Proving Temple's hypothesis for ¹Σ⁺, ³Σ⁺ and ³Π in two electrons on three charges 5/4 (line with spacings R and 2R, R = 2.5 bohr)

Two electrons move in the continuum around fixed point charges: X(1), X(2) and X(3) lie on a line in that order, with spacings R and 2R, where R = 2.5. In atomic units Ĥ = h₁ + h₂ + 1/r₁₂, with h = −∇²/2 − (5/4)/r_X(1) − (5/4)/r_X(2) − (5/4)/r_X(3). Energies omit the Coulomb energy among the centres, (25/16)/2.5 + (25/16)/5 + (25/16)/7.5 ≈ 1.146. The point group is C∞v, of whose rotations about the z axis only multiples of 45° are used to sort the states. In each of the sectors ¹Σ⁺ (totally symmetric), ³Σ⁺ and ³Π (transforming like x), the levels are E₀ ≤ E₁ ≤ …, with each multiplet counted once. How much repulsion must a bound on E₁ keep for Temple's inequality to bound E₀?

Bounds are rounded outwards (lower ones and ρ down, upper ones up). Gaps and widths come from the printed numbers, and the gaps are rounded up.

For a normalized ψ of K symmetrized correlated Gaussians, λ = ⟨Ĥ⟩ is an upper bound and r = (Ĥ − λ)ψ is the residual. If λ < ρ ≤ E₁, then (Ĥ − E₀)(Ĥ − ρ) ≥ 0, which gives Temple's E₀ ≥ λ − ‖r‖²/(ρ − λ). Even with half its kinetic energy, h is certified to stay above −2.8. So with T the electrons' kinetic energy and any s > 0, Ĥ + c ≥ (T + s)/2 for c = 5.6 + s/2. Dividing the product by Ĥ + c discounts the residual's short wavelengths, and gives the weighted bound E₀ ≥ λ − μ(ρ + c)/(ρ − λ) for a certified μ ≥ 2⟨r|(T + s)⁻¹|r⟩. Both norms are rounded up far enough to cover the rounding of λ.

The states of h below −0.336 are counted by the eigenvalues above 1 of its Birman–Schwinger kernel. Expanding that in 1518 Sturmians, with a bound on the rest, shows that eigenvalue number 27 is at most 0.994, so there are only 26: 10×σ + 5×π + 2×δ + φ. Gaussian orbitals |i⟩ approximate those, and 4×σ + 3×π more, marked °, allow for correlation. Bounds on their residuals prove h ≥ Σ eᵢ|i⟩⟨i| − 0.336(1 − P), where P projects on all 36. These are the main ones used below, with their radius about the centre of charge, their mean inverse distance from each kind of centre (which shows where they sit) and their e:

orbital | √⟨r²⟩ | ⟨1/r_X(1)⟩ | ⟨1/r_X(2)⟩ | ⟨1/r_X(3)⟩ | e
1σ | 2.37 | 0.74 | 0.97 | 0.17 | −1.6122
2σ | 2.98 | 0.98 | 0.76 | 0.17 | −1.3138
3σ | 4.25 | 0.15 | 0.22 | 1.23 | −1.2038
1π | 3.29 | 0.38 | 0.43 | 0.17 | −0.8010
4σ | 3.3 | 0.25 | 0.42 | 0.34 | −0.7453
2π | 4.4 | 0.23 | 0.25 | 0.28 | −0.6161
6σ | 5.5 | 0.37 | 0.30 | 0.15 | −0.5623
3π | 5.1 | 0.25 | 0.27 | 0.25 | −0.5031
7σ | 6.4 | 0.14 | 0.18 | 0.34 | −0.5024
4π | 6.0 | 0.21 | 0.22 | 0.17 | −0.4418
8σ | 6.5 | 0.18 | 0.25 | 0.24 | −0.4132
11σ° | 4.9 | 0.68 | 0.47 | 0.17 | −0.3075

Without repulsion a configuration has its bare energy, the sum of its e. A state with an electron outside P is only known to lie above −1.6122 − 0.336 = −1.9482, a ceiling on every bound from these orbitals. Bazley's projection restores part of the repulsion: by Cauchy–Schwarz, 1/r₁₂ is at least the operator that is (Q r₁₂ Q)⁻¹ on a set Q of configurations and 0 elsewhere, so that replacement lowers every level. A bound is set either by an eigenvalue of the matrix inside Q or by something left outside. Q starts from the lowest two configurations. Each later step adds the lowest one outside if that holds the bound down, and otherwise the one that gains most at that step. The first few give a certificate: with their bare energies D on a diagonal and a rounded matrix M ≥ Q r₁₂ Q, completing squares in D + M⁻¹ − x leaves as many negative ones as there are eigenvalues below x. That is done with the exact M⁻¹ and shown rounded, without terms under 0.0005, and rounding M and x can leave it a little below the table's row for the same configurations. The conclusions use each table's last row, and not these short certificates. Each table also shows how far below λ the two bounds on E₀ fall with that ρ, rounded up.

¹Σ⁺ has 14·15/2 (σ⊗σ) + 8·9/2 (π⊗π) + 2·3/2 (δ⊗δ) + 1·2/2 (φ⊗φ) = 145 configurations. With K = 256 (34 s), λ = −2.672102, ‖r‖² = 0.0249, s = 1, c = 6.1 and μ = 5.27×10⁻⁶.

added to Q | its bare energy | ρ set by | ρ | ρ − λ | Temple gap | weighted gap
nothing |  | 1σ 2σ | −2.926 | −0.253898 | no bound | no bound
(1σ)² | −1.6122 − 1.6122 = −3.2244 | 1σ 3σ | −2.816 | −0.143898 | no bound | no bound
1σ 2σ | −1.6122 − 1.3138 = −2.9260 | Q's matrix | −2.732 | −0.059898 | no bound | no bound
1σ 3σ | −1.6122 − 1.2038 = −2.8160 | Q's matrix | −2.650 | 0.022102 | 1.13 | 0.000823
2σ 3σ | −1.3138 − 1.2038 = −2.5176 | Q's matrix | −2.648 | 0.024102 | 1.04 | 0.000755
1σ 4σ | −1.6122 − 0.7453 = −2.3575 | Q's matrix | −2.646 | 0.026102 | 0.954 | 0.000698
1σ 7σ | −1.6122 − 0.5024 = −2.1146 | Q's matrix | −2.646 | 0.026102 | 0.954 | 0.000698
all 145 |  | Q's matrix | −2.644 | 0.028102 | 0.887 | 0.000649

In this order it takes three configurations to lift ρ above λ. For the first three, with x = −2.651:

rows of M | rows of M⁻¹, to four decimals | diagonal of D + M⁻¹ − x
2.023  −0.149  −0.121 | 0.4985  0.0458  0.0131 | −0.0749
−0.149  1.734  −0.392 | 0.0458  0.5896  0.0397 | 0.3146
−0.121  −0.392  5.956 | 0.0131  0.0397  0.1708 | 0.0058

The quadratic form is about 0.315(v₂ + 0.146v₁ + 0.126v₃)² − 0.0816(v₁ − 0.090v₃)² + 0.0014v₃². Outside Q nothing is below (2σ)² at −2.6276, so E₁ ≥ −2.651, against the table's −2.650.

³Σ⁺ has 14·13/2 (σ⊗σ) + 8·7/2 (π⊗π) + 2·1/2 (δ⊗δ) = 120 configurations. With K = 256 (33 s), λ = −2.6379316, ‖r‖² = 0.0193, s = 1, c = 6.1 and μ = 1.92×10⁻⁶.

added to Q | its bare energy | ρ set by | ρ | ρ − λ | Temple gap | weighted gap
nothing |  | 1σ 3σ | −2.816 | −0.1780684 | no bound | no bound
1σ 2σ | −1.6122 − 1.3138 = −2.9260 | Q's matrix | −2.582 | 0.0559316 | 0.346 | 0.0001208
1σ 3σ | −1.6122 − 1.2038 = −2.8160 | Q's matrix | −2.576 | 0.0619316 | 0.312 | 0.0001093
2σ 4σ | −1.3138 − 0.7453 = −2.0591 | Q's matrix | −2.571 | 0.0669316 | 0.289 | 0.0001013
2σ 6σ | −1.3138 − 0.5623 = −1.8761 | Q's matrix | −2.569 | 0.0689316 | 0.280 | 0.0000984
2σ 11σ° | −1.3138 − 0.3075 = −1.6213 | Q's matrix | −2.566 | 0.0719316 | 0.269 | 0.0000944
2σ 8σ | −1.3138 − 0.4132 = −1.7270 | Q's matrix | −2.565 | 0.0729316 | 0.265 | 0.0000931
all 120 |  | Q's matrix | −2.553 | 0.0849316 | 0.228 | 0.0000802

In this order it takes one configuration to lift ρ above λ. For the first three, with x = −2.572:

rows of M | rows of M⁻¹, to four decimals | diagonal of D + M⁻¹ − x
2.91  −0.31  −0.49 | 0.3521  0.0188  0.0382 | −0.0019
−0.31  5.98  −0.09 | 0.0188  0.1683  0.0053 | −0.0757
−0.49  −0.09  4.56 | 0.0382  0.0053  0.2235 | 0.7364

The quadratic form is about 0.736(v₃ + 0.052v₁ + 0.007v₂)² − 0.0758(v₂ − 0.245v₁)² + 0.0006v₁². Outside Q nothing is below 2σ 3σ at −2.5176, so E₁ ≥ −2.572, against the table's −2.571.

³Π has 14·8 (σ⊗π) + 8·2 (π⊗δ) + 2·1 (δ⊗φ) = 130 configurations. With K = 256 (52 s), λ = −2.08599, ‖r‖² = 0.0190, s = 2, c = 6.6 and μ = 1.66×10⁻⁵. This ψ also reaches ³Φ, which Bazley's bound puts above −1.9482.

added to Q | its bare energy | ρ set by | ρ | ρ − λ | Temple gap | weighted gap
nothing |  | 1σ 2π | −2.229 | −0.14301 | no bound | no bound
1σ 1π | −1.6122 − 0.8010 = −2.4132 | 1σ 3π | −2.116 | −0.03001 | no bound | no bound
1σ 2π | −1.6122 − 0.6161 = −2.2283 | 2σ 1π | −2.115 | −0.02901 | no bound | no bound
1σ 3π | −1.6122 − 0.5031 = −2.1153 | Q's matrix | −2.109 | −0.02301 | no bound | no bound
2σ 1π | −1.3138 − 0.8010 = −2.1148 | 1σ 4π | −2.054 | 0.03199 | 0.594 | 0.00236
1σ 4π | −1.6122 − 0.4418 = −2.0540 | Q's matrix | −2.026 | 0.05999 | 0.317 | 0.00127
2σ 3π | −1.3138 − 0.5031 = −1.8169 | Q's matrix | −2.025 | 0.06099 | 0.312 | 0.00125
all 130 |  | Q's matrix | −2.019 | 0.06699 | 0.284 | 0.00114

In this order it takes four configurations to lift ρ above λ. For the first four, with x = −2.027:

rows of M | rows of M⁻¹, to four decimals | diagonal of D + M⁻¹ − x
3.24  −0.40  0.36  0.13 | 0.3135  0.0202  −0.0176  −0.0113 | −0.0727
−0.40  5.03  −1.16  −0.30 | 0.0202  0.2124  0.0466  0.0207 | 0.0111
0.36  −1.16  5.21  −0.18 | −0.0176  0.0466  0.2041  0.0158 | 0.1158
0.13  −0.30  −0.18  3.36 | −0.0113  0.0207  0.0158  0.3007 | 0.2129

The quadratic form is about 0.213(v₄ − 0.053v₁ + 0.097v₂ + 0.074v₃)² + 0.115(v₃ − 0.146v₁ + 0.393v₂)² − 0.0757(v₁ − 0.368v₂)² + 0.0016v₂². Outside Q nothing is below 1σ 4π at −2.0540, so E₁ ≥ −2.054.

Below, E₀ is enclosed by λ and the smallest gap. Separate Ritz calculations bound E₁ from above. The width of E₀'s enclosure is given relative to the ionization energy (the ion's ground energy, from a separate trial function, less this level's upper bound: −1.606 + 2.672 = 1.066 for ¹Σ⁺, −1.606 + 2.637 = 1.031 for ³Σ⁺, −1.606 + 2.085 = 0.479 for ³Π).

sector | leading configurations of E₀ → E₁ (uncertified) | E₀ | width | E₁ | E₁ − E₀
¹Σ⁺ | (1σ)² (79%) → 1σ 3σ (87%) | [−2.672751, −2.672102] | 0.061% | [−2.644, −2.633] | [0.028, 0.040]
³Σ⁺ | 1σ 3σ (94%) → 1σ 2σ (93%) | [−2.6380118, −2.6379316] | 0.0078% | [−2.553, −2.534] | [0.084, 0.105]
³Π | 1σ 1π (78%) → 1σ 2π (68%) | [−2.08713, −2.08599] | 0.24% | [−2.019, −2.005] | [0.066, 0.083]

The lowest triplet is ³Σ⁺, as the same methods give ³Π ≥ −2.08713 and at least −1.9482 in every other sector.